Branching on symmetry in a 2-RDM bound: 4 electrons in 5 orbitals of carbonyl ylide with its C1–O and O–C3 bonds stretched to 2.15 Å

Carbonyl ylide (C₂H₄O, SMILES C=[O+][CH2-], with its heavy atoms numbered from the left), with its C1–O and O–C3 bonds stretched from 1.29 to 2.15 Å. We keep 4 electrons in 5 atom-centred combinations of RHF/def2-SVP orbitals, and freeze the other 20. They are 1 = sp(C1), 2 = py(O), 3 = sp(C3), 4 = px(C1), 5 = px(C3).

H = Σ h_pq E_pq + ½ Σ (pq|rs)(E_pq E_rs − δ_qr E_ps), where E_pq = a_p†a_q + b_p†b_q, and a and b annihilate up and down electrons. Our bounds are for this finite model, defined by these rounded integrals, with h_pq = h_qp, (pq|rs) = (qp|rs) = (rs|pq) and all others zero. All energies are in millihartree.
h11 = −1222, h22 = −1322, h33 = −1222, h44 = −1107, h55 = −1107, h12 = 96, h13 = 1, h23 = −96, h45 = −24
(11|11) = 594, (11|22) = 349, (11|33) = 199, (11|44) = 494, (11|55) = 166, (22|22) = 779, (22|33) = 349, (22|44) = 263, (22|55) = 263, (33|33) = 594, (33|44) = 166, (33|55) = 494, (44|44) = 533, (44|55) = 147, (55|55) = 533
(12|12) = 10, (13|13) = 9, (14|14) = 32, (15|15) = 1, (23|23) = 10, (24|24) = 2, (25|25) = 2, (34|34) = 1, (35|35) = 32, (45|45) = 2
(11|12) = 14, (11|13) = −3, (11|23) = 3, (11|45) = 12, (22|12) = 19, (22|13) = 46, (22|23) = −19, (22|45) = 25, (33|12) = −3, (33|13) = −3, (33|23) = −14, (33|45) = 12, (44|12) = 13, (44|13) = −7, (44|23) = 2, (44|45) = 8, (55|12) = −2, (55|13) = −7, (55|23) = −13, (55|45) = 8
(12|13) = 2, (12|23) = 3, (12|45) = 1, (13|23) = −2, (13|45) = 2, (14|15) = 1, (14|25) = 1, (14|34) = −2, (14|35) = 1, (15|35) = −2, (23|45) = −1, (24|25) = 2, (24|35) = −1, (34|35) = 1

We want a narrow window on the energy E of the lowest singlet. Does symmetry help more than further positivity conditions? The variational 2-RDM (two-electron reduced density matrix) lower bound, or bootstrap, is a semidefinite program. Its unknowns are the one- and two-body moments (expectation values), and it minimizes ⟨H⟩ under conditions that the true state meets. The moments that it finds, the minimizer, need not be those of any state. They can be taken real, and averaged over spin rotations and the changes of orbitals' signs that leave H unchanged. We start with the sum rules ⟨N⟩ = 4, ⟨E_pq N⟩ = 4⟨E_pq⟩ and ⟨S²⟩ = 0, and with ⟨O†O⟩ ≥ 0 for every O that removes two electrons (the P condition), adds two (Q) or moves one (G). Our plan from the start is to branch on a symmetry. In the first step we compare that with some cheap conditions, and then we set a target for the gap. At each later step we try further conditions, going on to larger ones, up to a limit, if none gains much. We shortlist them by their results, and from that list keep the cheapest that meets the target, or else the cheapest that gains at least nine tenths as much as the best.

For orbital 1, say, n1 = E11, q1 = n1 − 1, S1 is its spin, and s1 projects on single occupation. A configuration lists the number of electrons in each orbital. The upper bound comes from a trial state, here the lowest singlet eigenvector, at −3358.501. Its main configurations, with their weights rounded down, are 11011 32.5%, 01111 32.5%, 02011 18.3%, 10111 12.3%, 20011 1.2%, 00211 1.2%. Numbers are computed in floating point unless they are called proved. Proved bounds are rounded outwards. Unproved energies and gains can be off by 1 in their last digit, as we round them so that they add up. Working uses the printed numbers, an expectation value given without working uses the unrounded moments, and a 0 may be a small number rounded.

Step 1. P, Q and G give −3379.112, which leaves a gap of 20.611. We show a few of the moments, rounded, in units of 10⁻³. We mostly pick ones that differ a lot from the trial state's, or that a test below depends on.
moment | meaning | trial state | minimizer
q4 | excess electrons in px(C1) | 0 | −41
s1 | sp(C1) singly occupied | 456 | 518
q1q4 | excess electrons in sp(C1) times excess electrons in px(C1) | −6 | −42
S1·S5 | spin correlation of sp(C1) and px(C3) | −71 | −121
S3·S4 | spin correlation of sp(C3) and px(C1) | −71 | −121
E31 | an electron from sp(C1) to sp(C3) | −427 | −385
E54 | an electron from px(C1) to px(C3) | −228 | −268
Against the trial state, the minimizer changes the terms of H that move no electrons by −38.30. Among the others, it saves most on moving an electron from px(C1) to px(C3) (−2.26), then an electron from sp(C1) to sp(C3) (−1.36).

To find the numbered tests, we scan thousands of simple inequalities at the minimizer, and pick a few that it breaks, favouring short ones with a large estimated gain.

(1) X = −q1 − q4, or 2 less the electrons in sp(C1) and px(C1), takes integer values, so X² ≥ X.
⟨X⟩ = ⟨−q1 − q4⟩ = −(−471) − (−41) = 512
⟨X²⟩ = ⟨2 − s1 − s4 + 2 q1q4⟩ = 2000 − 518 − 938 + 2(−42) = 460
⟨½X(X − 1)⟩ = ½(460) − ½(512) = −26, which is impossible. The trial state gives 16. Mixing in 26/42 ≈ 62% of the trial state would repair it, so alone it can close at most that much of the gap.

Erdahl's T1 condition is ⟨O†O + OO†⟩ ≥ 0 for any sum O of products of three annihilators. The three-body terms cancel. T2 is like T1, but for products of a creator followed by two annihilators. Braces limit O to some orbitals. Three sets in braces give the orbitals for each of O's three factors. Doublet or quartet limits O to that spin. We can ask that a few orbitals have a positive reduced density matrix, with only the electron numbers and spins that the other orbitals can complete. Its higher moments are new unknowns, shared with any other condition on those orbitals.
A condition's cost is its number of Lagrange multipliers: one for an equation or inequality, and r(r + 1)/2 for each spin block with r rows, which makes 1000 for P, Q and G. Its least eigenvalue is that of its matrix at the current minimizer, in the moments' units, with a row for each distinct product of operators. Its gain is the rise in the bound when we add it and solve again. A density matrix has a row for each allowed state. Higher moments are chosen to make the least eigenvalue as large as possible, even where kept conditions share them.
To search for good orbitals for a type of condition, we estimate the gains of many choices, solve with up to three of the most promising, and list the best. Other candidates may just take the orbitals of a numbered test. In all we solve with 14 conditions, and list 6.
condition | cost | least eigenvalue | gain
(1) alone | 1 | – | 2.413
(1) for every choice of orbitals | 10 | – | 5.388
quartet T2 on {1,2,3} | 45 | −3.2 | 0.157
density matrix of {2,3,5} | 91 | −2.6 | 9.488
T2 on {4,5}†{1,2}{2,3} | 126 | −22 | 2.742
T1 on {1,2,3,4} | 220 | −17 | 3.263

Now consider symmetry. Every term of H changes the number of electrons in {4,5} by an even amount, so an eigenstate can be taken to have a definite parity there, which is that of the number of singly occupied orbitals.
{4,5} is even in the trial state, which requires −s4 + s5 = 0. The minimizer has ⟨−s4 + s5⟩ = −938 + 938 = 0, which passes this test.

We can add the density matrix of such a set with both parities, or branch: solve once with only its even states and once with only its odd ones, and take the lower of the two bounds.
orbitals | both parities | even | odd | gain
{4,5} | −3378.520 | −3375.904 | −3305.641 | 3.208
As planned, we branch on {4,5}, which gains less than the best of the conditions above, even though we put a low cap on their cost. The density matrix with both parities already gives 0.592 of that gain. Adding all of T1 instead would gain 6.634 at a cost of 875. The odd branch is already above the trial state, so only the even one needs more work, and its gap is 17.403. We set a target of 1.5. From now on, a density matrix keeps only the states that can occur in that branch.

Step 2.
moment | meaning | trial state | minimizer
s4 | px(C1) singly occupied | 983 | 928
s5 | px(C3) singly occupied | 983 | 928
q1q4 | excess electrons in sp(C1) times excess electrons in px(C1) | −6 | −57
q3q5 | excess electrons in sp(C3) times excess electrons in px(C3) | −6 | −57
E54 | an electron from px(C1) to px(C3) | −228 | −290

The negative eigenvalues of the whole T2 matrix, over spin orbitals, add up to −1761 in those units, with most weight on products of the orbitals 1†23 (5%), 3†12 (5%), 4†35 (4%) and 5†14 (4%).

(2) X = −q3 − q5, or 2 less the electrons in sp(C3) and px(C3), takes integer values, so X² ≥ X.
⟨X⟩ = ⟨−q3 − q5⟩ = −(−482) − (−29) = 511
⟨X²⟩ = ⟨2 − s3 − s5 + 2 q3q5⟩ = 2000 − 499 − 928 + 2(−57) = 459
⟨½X(X − 1)⟩ = ½(459) − ½(511) = −26, which is impossible. The trial state gives 16. So alone it can close at most 26/42 ≈ 62% of the gap.

(3) An odd number of electrons in sp(C1), py(O) and sp(C3) leaves a net spin. With Y = q1 − q2 − q3 + 2 q4 and T = S1 + S2 + S3, Y + 2Tz is odd, so its square is at least 1, and averaging over rotations gives 3Y² + 4T² ≥ 3.
⟨Y²⟩ = ⟨7 − s1 − s2 − s3 − 4 s4 − 2 q1q2 − 2 q1q3 + 4 q1q4 + 2 q2q3 − 4 q2q4 − 4 q3q4⟩ = 7000 − 499 − 714 − 499 − 4(928) − 2(−164) − 2(184) + 4(−57) + 2(−164) − 4(10) − 4(18) = 868
⟨T²⟩ = ⟨¾ s1 + ¾ s2 + ¾ s3 + 2 S1·S2 + 2 S1·S3 + 2 S2·S3⟩ = ¾(499) + ¾(714) + ¾(499) + 2(−263) + 2(−89) + 2(−263) = 54
⟨3Y² + 4T² − 3⟩ = 3(868) + 4(54) − 3000 = −180, which is impossible. The trial state gives 544. So alone it can close at most 180/724 ≈ 25% of the gap.

T2′ extends T2 by letting each of its two squares add its own single annihilators, on any of the same orbitals, to O.
We solve with 17 conditions, and list 10.
condition | cost | least eigenvalue | gain
(3) alone | 1 | – | 0.091
(2) alone | 1 | – | 2.364
density matrix of {3,5} | 15 | −3.2 | 2.364
(3) for every choice of orbitals | 60 | – | 0.117
density matrix of {2,3,5} | 77 | −2.8 | 8.295
T2′ on {1,2} | 81 | 9.4 | 0.000
density matrices of {1,2,3} and {2,3,5} | 126 | −9.7 | 9.594
density matrix of {1,2,3,4} | 151 | −5.1 | 14.525
quartet T2 on {1,4,5}†{1,3,5}{2,3,5} | 171 | −17 | 1.385
T2′ on {1,2,3}†{2,3}{2,3} | 177 | −13 | 1.038
We keep the density matrix of {1,2,3,4}, and the gap falls to 2.878.

Step 3. The unit is now 10⁻⁴.
moment | meaning | trial state | minimizer
s4 | px(C1) singly occupied | 9833 | 9720
s5 | px(C3) singly occupied | 9833 | 9720
E54 | an electron from px(C1) to px(C3) | −2282 | −3176
E53² | a pair from sp(C3) to px(C3) | −12 | −51
E13E54 | electrons from sp(C3) to sp(C1) and from px(C1) to px(C3) | 1521 | 2136

The negative eigenvalues of T2 add up to −4407, led by 4†55 (5%), 5†44 (5%), 5†45 (4%) and 4†45 (4%).

(4) This tests the amplitude for moving an electron from px(C1) to px(C3) with the T2 operators u = E54a4, v = E31a4 and w = n2a4, writing (u,v) for ⟨u†v + vu†⟩.
(u,u) = ⟨½ − ½ s4 − ½ q4q5⟩ = 5000 − ½(9720) − ½(−274) = 277
(v,v) = ⟨½ − ½ q1q3 + ½ q1q4 − ½ q3q4 − 2 S1·S3⟩ = 5000 − ½(1564) + ½(−153) − ½(150) − 2(−832) = 5730.5
(w,w) = ⟨2 + 2 q2 − s2⟩ = 20000 + 2(352) − 6642 = 14062
(u,v) = ⟨½ E13E54⟩ = ½(2136) = 1068
(u,w) = ⟨½ E54 + ½ E54q2⟩ = ½(−3176) + ½(−750) = −1963
(v,w) = ⟨E31 + E31q2⟩ = −4200 + 1081 = −3119
For O = 10u − v + w, (O,O) = 100(277) + 5730.5 + 14062 − 20(1068) + 20(−1963) − 2(−3119) = −6889.5, which is impossible. The trial state gives 2265. So alone it can close at most 6889.5/9154.5 ≈ 75% of the gap.

We solve with 14 conditions, and list 8.
condition | cost | least eigenvalue | gain
(4) alone | 1 | – | 0.299
(4) with any coefficients | 6 | −74 | 0.332
quartet T2 on {4,5}†{1,5}{3,5} | 21 | −21 | 0.049
density matrix of {2,4,5} | 33 | −7.9 | 1.716
density matrices of {2,4,5} and {3,4,5} | 66 | −8.7 | 2.008
T2′ on {1,2} | 81 | 53 | 0.000
density matrices of {1,2,3} and {2,3,5} | 126 | 0 | 0.000
T2′ on {1,3}†{4,5}{4,5} | 139 | −40 | 0.343
The last addition has cut the gain of the density matrices of {1,2,3} and {2,3,5} from 9.594 to 0.000. We keep the density matrix of {2,4,5}, and the gap falls to 1.162.

That meets the target. Without branching, the same additions and the density matrix of {4,5} with both parities would leave 1.310. For comparison, the even branch would leave 12.104 with all of T1 at a cost of 875, or 0.973 with all of T2′ at a cost of 10455.

For the conditions that we kept, the Lagrange multipliers write H as a constant plus terms with nonnegative expectation values (a sum-of-squares certificate, too long to print). Rounding them and the trial state, checking in exact arithmetic and rounding the result outwards proves that the odd branch is at least −3305.642, and that −3359.663 ≤ E ≤ −3358.501.
Evaluating the certificate in the trial state shows where the remaining gap is, rounded so as to add up: 0.230 in P, 0.294 in G, 0.193 in the density matrix of {1,2,3,4} and 0.445 in the density matrix of {2,4,5}. The other conditions have under 0.001 each.